A lower bound from overlapping impurity models for an acyclic C₁₃H₁₅ non-Kekulé triradical in the Hubbard model

The molecule is C₁₃H₁₅, with the SMILES [CH2]C([CH2])=CC(=C)C=C([CH2])C(=C)C=C. Its 13 carbons, numbered in that order, have one π orbital each, and the 12 bonds are 1–2–3, 4–5–6, 7–8–9, 10–11, 12–13, 2–4, 5–7, 8–10 and 10–12. The Hamiltonian is H = −t Σ hᵢⱼ + U Σ nᵢ↑nᵢ↓, where hᵢⱼ = Σσ (c†ᵢσ cⱼσ + h.c.) hops along a bond. Here t = 1 and U = 4, so energies are in units of t.

We bound E₀, the lowest energy of this finite lattice model with 13 π electrons, by writing H as small impurity models plus free electrons.

Bounds are rounded outwards (lower ones down, upper ones up). Gaps and their percentages come from the printed numbers.

The Hückel levels are ±2.181, ±1.914, ±1.465, ±1.061, ±0.556 and 0 (three times), so 13 free electrons leave an open shell, with three in the three orbitals at 0. The best determinant found, with Sᶻ = 3/2, gives −5.536 and a matrix-product state of bond dimension 320 gives E₀ ≤ −6.647. The difference, 1.111, serves as the correlation energy.

Let P be the spin-summed density matrix of free electrons at a temperature τ. For τ = 1, the best of seven tried for single atoms, the chemical potential is 0.00 and the occupations, each rounded from its full value, are 1.80, 1.74, 1.62, 1.49, 1.27, 1.00 (×3), 0.73, 0.51, 0.38, 0.26 and 0.20. In P, atom i is tied to just one other orbital, its bath fᵢ ∝ Σ Pᵢⱼcⱼ over j ≠ i. Since 4n↑n↓ = 2(n − 1)² + 2(n − 1), we take from H, for each atom, the two-orbital piece 2(nᵢ − 1)² − vΣσ(c†ᵢσfᵢσ + h.c.), with fᵢ normalized. What remains has no interaction, and the lowest energies of all the parts add up to a lower bound, although the fᵢ overlap. A piece's lowest energy is 1 − √(1 + 4v²). Below, fᵢ is row i of 100P, rounded and without its smallest entries, for the first of the equivalent atoms; v is tuned; and the slack is the piece's mean in the symmetry-averaged trial state less its bound.

atoms | fᵢ ∝ | v | energy ≥ | slack
1, 3 | 41c₂ − 3c₅ | 0.36 | −0.2323 | 0.105
2 | 41c₁ + 41c₃ + 38c₄ − 3c₆ − 2c₇ | 0.98 | −1.2004 | 0.157
4 | 38c₂ + 38c₅ − 2c₈ | 0.49 | −0.4002 | 0.169
5 | 41c₆ + 38c₄ + 38c₇ − 3c₁ − 3c₃ − 3c₉ − 2c₁₀ | 0.89 | −1.0417 | 0.150
6 | 41c₅ − 3c₂ − 3c₈ | 0.34 | −0.2093 | 0.097
7 | 38c₅ + 38c₈ − 3c₁₁ − 2c₂ − 2c₁₂ | 0.5 | −0.4143 | 0.165
8 | 41c₉ + 38c₇ + 36c₁₀ − 3c₆ − 2c₄ − 2c₁₃ | 0.84 | −0.9551 | 0.162
9 | 41c₈ − 3c₅ − 3c₁₁ − 2c₁₂ | 0.36 | −0.2323 | 0.085
10 | 41c₁₁ + 38c₁₂ + 36c₈ − 2c₅ | 0.72 | −0.7532 | 0.154
11 | 41c₁₀ − 3c₇ − 3c₉ − 3c₁₃ | 0.43 | −0.3190 | 0.058
12 | 44c₁₃ + 38c₁₀ − 2c₇ − 2c₉ | 0.74 | −0.7862 | 0.113
13 | 44c₁₂ − 3c₁₁ − 2c₈ | 0.39 | −0.2683 | 0.039

The 13 pieces add up to at least −7.0446. H's one-body matrix less theirs has eigenvalues e = ±0.4094, ±0.2305, ±0.0697, ±0.0039, ±0.0019 and 0 (three times), and the remainder is Σ e(n − 1) over those orbitals. With 13 electrons Σ e(n − 1) is at least −1.431, so E₀ ≥ −1.431 − 7.0446 = −8.4756. The 13 pieces' slacks add up to 1.559, which is 85% of the 1.8286 between this and the upper bound.

With P unrounded, τ sets how far the baths reach. A piece can also be a bond with its baths (orthogonalized to it and each other), any one-body terms and tuned shares of U. Each bound is found and verified in about 0.2 s for atoms and 0.8 s for bonds, and gaps are shares of the correlation energy.

τ | neighbours' share of Σ Pᵢⱼ², i ≠ j | E₀ ≥ from 13 atoms | gap | E₀ ≥ from 12 bonds | gap
0.1 | 92% | −9.095 | 220% | −7.520 | 79%
0.2 | 93% | −8.952 | 207% | −7.508 | 77%
0.3 | 95% | −8.771 | 191% | −7.463 | 73%
0.5 | 97% | −8.549 | 171% | −7.319 | 60%
0.7 | 99% | −8.474 | 164% | −7.199 | 50%
1 | 99.5% | −8.464 | 164% | −7.123 | 43%
2 | >99.9% | −8.524 | 169% | −7.156 | 46%

At τ = 1, the 15 connected triples with their baths (up to six orbitals, 30 s) give E₀ ≥ −6.894, a gap of 22%. Without baths, the bounds and gaps are −14.354 (694%) for atoms, −11.331 (422%) for bonds, −8.732 (188%) for triples and −7.265 (56%) for connected sets of four. At best, −6.894 ≤ E₀ ≤ −6.647. At other U, the best of those temperatures give:

U | best determinant | E₀ ≤ | τ | E₀ ≥ from atoms | gap | τ | E₀ ≥ from bonds | gap
0.5 | −12.932 | −12.984 | 0.1 | −13.319 | 644% | 0.1 | −13.069 | 163%
1 | −11.535 | −11.738 | 0.2 | −12.406 | 329% | 0.1 | −11.927 | 93%
2 | −8.930 | −9.611 | 0.3 | −10.868 | 185% | 0.7 | −9.948 | 49%
8 | −2.941 | −3.825 | 2 | −5.426 | 181% | 2 | −4.233 | 46%